Bazley's projection for a perturbed Coulomb problem in two dimensions

(a) A particle in two dimensions has H = −∇² + V with V = V₀ + P, V₀ = −3/r and P = 1/(2r³) (ħ²/2m = 1). E₀ is its lowest energy. Bound E₀ from below using only matrix elements of 1/P.
(b) As in (a), with P = 1/r³.
(c) As in (a), with P = 2/r³.

Bounds are rounded outwards (lower ones down, upper ones up). Gaps and percentages come from the rounded numbers as printed.

(a) The ground state has no node, so work among radial states. Here ∇²ψ = ψ″ + ψ′/r, with weight r.

With V₀ alone the levels are eₙ = −9/(2n + 1)², so E₀ ≥ −9. As P > 0, Cauchy–Schwarz gives P ≥ Σ|φᵢ⟩(M⁻¹)ᵢⱼ⟨φⱼ| over the first few eigenfunctions, with Mᵢⱼ = (φᵢ, φⱼ/P). This leaves all other levels unmoved. Here 1/P = 2r³. In units of ‖φ₀‖², the weighted integral of rⁿe^(−kr) is 36(n + 1)!/k^(n + 2).

Start with φ₀ = e^(−3r):
  M₀₀ = ∫(2r³)e^(−6r) = 2/9
The lowest level moves to −9 + 9/2 = −9/2, which is under e₁ = −1 and so bounds E₀.

Add φ₁ = (1 − 2r)e^(−r), of energy −1 and squared norm 27:
  M₀₁ = ∫(2r³ − 4r⁴)e^(−4r) = 27/16 − 135/32 = −81/32
  M₁₁ = ∫(2r³ − 8r⁴ + 8r⁵)e^(−2r) = 54 − 540 + 1620 = 1134
On this span the operator is diag(e) + M⁻¹diag(‖φ‖²) = [[−122463/27943, 7776/27943], [288/27943, −81781/83829]]. Its characteristic equation 83829E² + 449170E + 358173 = 0 has no root below −4.39, which is under e₂ = −9/25 and so bounds E₀.

Upper bound. Take ψ = (r² + r³)φ with φ = e^(−2r). Averaging over the normalized φ², ⟨rⁿ⁺¹⟩/⟨rⁿ⟩ = (n + 2)/4, so ⟨r⟩ = 1/2, ⟨r²⟩ = 3/8, ⟨r³⟩ = 3/8, ⟨r⁴⟩ = 15/32, ⟨r⁵⟩ = 45/64 and ⟨r⁶⟩ = 315/256. Then
  norm = ⟨r⁶ + 2r⁵ + r⁴⟩ = 315/256 + 45/32 + 15/32 = 795/256
  kinetic = ⟨4r⁶ − 4r⁵ − 7r⁴ + 4r³ + 4r²⟩ = 315/64 − 45/16 − 105/32 + 3/2 + 3/2 = 117/64
  potential = ⟨−3r⁵ − 6r⁴ − 5r³/2 + r² + r/2⟩ = −135/64 − 45/16 − 15/16 + 3/8 + 1/4 = −335/64
and E₀ ≤ (117/64 − 335/64)/(795/256) = −872/795 < −1.09.

So −4.39 ≤ E₀ ≤ −1.09, a gap of 42% of the shift that P causes (7.83). Numerically (uncertified) E₀ ≈ −1.174. On the same scale the lower bounds −9.00, −4.50 and −4.39 miss it by 100%, 42% and 41%, and the upper by 1.1%.

(b) With V₀ alone the levels are eₙ = −9/(2n + 1)², so E₀ ≥ −9. Here 1/P = r³.

Start with φ₀ = e^(−3r):
  M₀₀ = ∫(r³)e^(−6r) = 1/9
The lowest level moves to −9 + 9 = 0, but e₁ = −1 stays put and caps the bound.

Add φ₁ = (1 − 2r)e^(−r), of energy −1 and squared norm 27:
  M₀₁ = ∫(r³ − 2r⁴)e^(−4r) = 27/32 − 135/64 = −81/64
  M₁₁ = ∫(r³ − 4r⁴ + 4r⁵)e^(−2r) = 27 − 270 + 810 = 567
On this span the operator is diag(e) + M⁻¹diag(‖φ‖²) = [[6561/27943, 15552/27943], [576/27943, −79733/83829]]. Its characteristic equation 83829E² + 60050E − 19683 = 0 has no root below −0.961, which is under e₂ = −9/25 and so bounds E₀.

Upper bound. Take ψ = r²φ with φ = e^(−4r/3). Averaging over the normalized φ², ⟨rⁿ⁺¹⟩/⟨rⁿ⟩ = 3(n + 2)/8, so ⟨r⟩ = 3/4, ⟨r²⟩ = 27/32, ⟨r³⟩ = 81/64 and ⟨r⁴⟩ = 1215/512. Then
  norm = ⟨r⁴⟩ = 1215/512
  kinetic = ⟨16r⁴/9 − 16r³/3 + 4r²⟩ = 135/32 − 27/4 + 27/8 = 27/32
  potential = ⟨−3r³ + r⟩ = −243/64 + 3/4 = −195/64
and E₀ ≤ (27/32 − 195/64)/(1215/512) = −376/405 < −0.928.

So −0.961 ≤ E₀ ≤ −0.928, a gap of 0.41% of the shift that P causes (8.06). Numerically (uncertified) E₀ ≈ −0.9381. On the same scale the lower bounds −9.000, −1.000 and −0.961 miss it by 100%, 0.77% and 0.28%, and the upper by 0.13%.

(c) With V₀ alone the levels are eₙ = −9/(2n + 1)², so E₀ ≥ −9. Here 1/P = r³/2.

Start with φ₀ = e^(−3r):
  M₀₀ = ∫(r³/2)e^(−6r) = 1/18
The lowest level moves to −9 + 18 = 9, but e₁ = −1 stays put and caps the bound.

Add φ₁ = (1 − 2r)e^(−r), of energy −1 and squared norm 27:
  M₀₁ = ∫(r³/2 − r⁴)e^(−4r) = 27/64 − 135/128 = −81/128
  M₁₁ = ∫(r³/2 − 2r⁴ + 2r⁵)e^(−2r) = 27/2 − 135 + 405 = 567/2
On this span the operator is diag(e) + M⁻¹diag(‖φ‖²) = [[264609/27943, 31104/27943], [1152/27943, −75637/83829]]. Its characteristic equation 83829E² − 718190E − 720099 = 0 has no root below −0.91, which is under e₂ = −9/25 and so bounds E₀.

Upper bound. Take ψ = r²φ with φ = e^(−r). Averaging over the normalized φ², ⟨rⁿ⁺¹⟩/⟨rⁿ⟩ = (n + 2)/2, so ⟨r⟩ = 1, ⟨r²⟩ = 3/2, ⟨r³⟩ = 3 and ⟨r⁴⟩ = 15/2. Then
  norm = ⟨r⁴⟩ = 15/2
  kinetic = ⟨r⁴ − 4r³ + 4r²⟩ = 15/2 − 12 + 6 = 3/2
  potential = ⟨−3r³ + 2r⟩ = −9 + 2 = −7
and E₀ ≤ (3/2 − 7)/(15/2) = −11/15 < −0.733.

So −0.910 ≤ E₀ ≤ −0.733, a gap of 2.1% of the shift that P causes (8.26). Numerically (uncertified) E₀ ≈ −0.7384. On the same scale the lower bounds −9.000, −1.000 and −0.910 miss it by 100%, 3.2% and 2.1%, and the upper by 0.065%.